Order of two Bloch levels at Γ in an oblique lattice with plane group p2

A particle in the infinite continuum has H = −∇² + V, with

V = 0.3 C₁ − 0.2 C₂
C₁ = cos(x − y)
C₂ = cos(2x − y)

The coordinates are the phases bᵢ·r of the cell's reciprocal basis, so ∇² = ∂x² + 0.5∂x∂y + 1.5∂y², with energies in units of ħ²b₁²/2m. Reciprocal vectors G = (h, j) have integer entries, and |G|² = h² + 0.5hj + 1.5j².

At Bloch vector k = (0, 0), sector A is odd under (x, y) → (−x, −y). Sector B is even under (−x, −y). Bound their lowest levels, E_A and E_B, and Δ = E_B − E_A.

Bounds and percentage ranges are rounded outwards (lower limits down, upper ones up). Percentages and bounds on Δ come from the printed numbers.

Term by term, V ≥ v = −(0.3×1 + 0.2×1) = −0.5.

Sector A has symmetrized waves of kinetic energy 1, 1.5, 2, …, of which eight are needed.

function | kinetic energy t | mean square
f₁ = sin x | 1 | 1/2
f₂ = sin y | 1.5 | 1/2
f₃ = sin(x − y) | 2 | 1/2
f₄ = sin 2x | 4 | 1/2
f₅ = sin(2x − y) | 4.5 | 1/2
f₆ = sin(x − 2y) | 6 | 1/2
f₇ = sin(2x − 2y) | 8 | 1/2
f₈ = sin(3x − y) | 9 | 1/2

C₁f₁ = (1/2) f₂ + (1/2) f₅
C₂f₁ = −(1/2) f₃ + (1/2) f₈
Vf₁ = 0.15 f₂ + 0.1 f₃ + 0.15 f₅ − 0.1 f₈
C₁f₂ = (1/2) f₁ − (1/2) f₆
C₂f₂ = (1/2) f₄ − (1/2) f₇
Vf₂ = 0.15 f₁ − 0.1 f₄ − 0.15 f₆ + 0.1 f₇

So f₁ has energy θ = 1, and squared couplings (after normalization) w₂ = 0.15² = 0.0225, w₃ = 0.1² = 0.01, w₅ = 0.15² = 0.0225 and w₈ = 0.1² = 0.01. Orthogonal to f₁ and f₂, H ≥ t + v ≥ 2 − 0.5 = 1.5. So E = 0.933 is a lower bound if the Schur complement of H − E on f₁ and f₂ is nonnegative. Each other function lowers that by at most the product of its couplings over t + v − E, which leaves 1/2 × [[a, b], [b, c]], with
a = 0.067 − 0.01/0.567 − 0.0225/3.067 − 0.01/7.567 ≥ 0.0407
c = 0.567 − 0.01/2.567 − 0.0225/4.567 − 0.01/6.567 ≥ 0.5566
b = 0.15
As a > 0 and ac ≥ b², E_A ≥ 0.933. From above, f₁ + u f₂ has energy (1 + 0.3 u + 1.5 u²)/(1 + u²), and u = −0.28 gives E_A ≤ 0.959.

Sector B starts at t = 0, 1, 1.5, …, of which six are needed.

function | t | mean square
g₁ = 1 | 0 | 1
g₂ = cos x | 1 | 1/2
g₃ = cos(x − y) | 2 | 1/2
g₄ = cos(2x − y) | 4.5 | 1/2
g₅ = cos(2x − 2y) | 8 | 1/2
g₆ = cos(3x − 2y) | 12 | 1/2

C₁g₁ = g₃
C₂g₁ = g₄
Vg₁ = 0.3 g₃ − 0.2 g₄
C₁g₃ = (1/2) g₁ + (1/2) g₅
C₂g₃ = (1/2) g₂ + (1/2) g₆
Vg₃ = 0.15 g₁ − 0.1 g₂ + 0.15 g₅ − 0.1 g₆

Here θ = 0, and w₃ = 0.3²/2 = 0.045 and w₄ = 0.2²/2 = 0.02. Keeping g₁ and g₃, with E = −0.0275 below 1 − 0.5:
a = 0.0275 − 0.02/4.0275 ≥ 0.02253
c = 1.01375 − 0.005/0.5275 − 0.01125/7.5275 − 0.005/11.5275 ≥ 1.00234
b = 0.15
As a > 0 and ac ≥ b², E_B ≥ −0.0275. From above, g₁ + u g₃ has energy (0.3 u + u²)/(1 + 0.5 u²), and u = −0.15 gives E_B ≤ −0.0222.

So far −0.9865 ≤ Δ ≤ −0.9552, which already puts B lower. Now let P project on a sector's n functions of least kinetic energy, listed above or not. Ritz's upper bound ignores the rest. Schur's lower bound keeps the couplings to them, but lowers V to −0.5 among them. Aronszajn's lowers W = V + 0.5 ≥ 0 to WP(PWP)⁻¹PW, and also bounds the second level, which Temple's inequality needs.

sector | n | Ritz (upper) | Schur | Aronszajn | Temple | (upper − best lower)/splitting | time
A | 1 | 1.00 | 0.83 | 0.86 | 0.56 | 14% | 3 ms
A | 3 | 0.9497 | 0.9407 | 0.9409 | 0.8910 | 0.91% | 3 ms
A | 8 | 0.9433 | 0.9417 | 0.9417 | 0.9243 | 0.17% | 3 ms
A | 18 | 0.9418274 | 0.9418249 | 0.9418249 | 0.9417576 | 0.00026% | 4 ms
B | 1 | 0.000 | −0.035 | −0.033 | −0.131 | 3.4% | 3 ms
B | 3 | 0.000 | −0.035 | −0.032 | −0.070 | 3.3% | 2 ms
B | 7 | −0.026849 | −0.026904 | −0.026903 | −0.027361 | 0.0056% | 3 ms
B | 17 | −0.02690008 | −0.02690068 | −0.02690068 | −0.02691081 | 6.2×10⁻⁵% | 4 ms

Hence −0.96872808 ≤ Δ ≤ −0.96872498, and B is lower. Among all the levels at this k (uncertified), E_B is band 1.

First-order perturbation theory gives Δ = −1. Second order gives 1 − 0.0225/0.5 − 0.01/1 − 0.0225/3.5 − 0.01/8 ≈ 0.9373214 for A, which is provably too low, by 0.46% to 0.47% of |Δ|. For B it gives 0 − 0.045/2 − 0.02/4.5 ≈ −0.0269444, which is provably too low, by 0.0045% to 0.0046% of |Δ|.

Against E_A ≈ 0.9418250 (from a more precise calculation), at n = 8 the Ritz value, 0.9432292, is 0.0014042 too high and the Schur bound, 0.9417310, is 0.0000940 too low. The omitted part of the state has mean kinetic energy 8.8 and mean potential −0.01 (uncertified), where the bound assumes −0.5. Giving every omitted function the least of their kinetic energies, 6.5, makes the Schur bound 0.9410353, which multiplies its error by 8.4.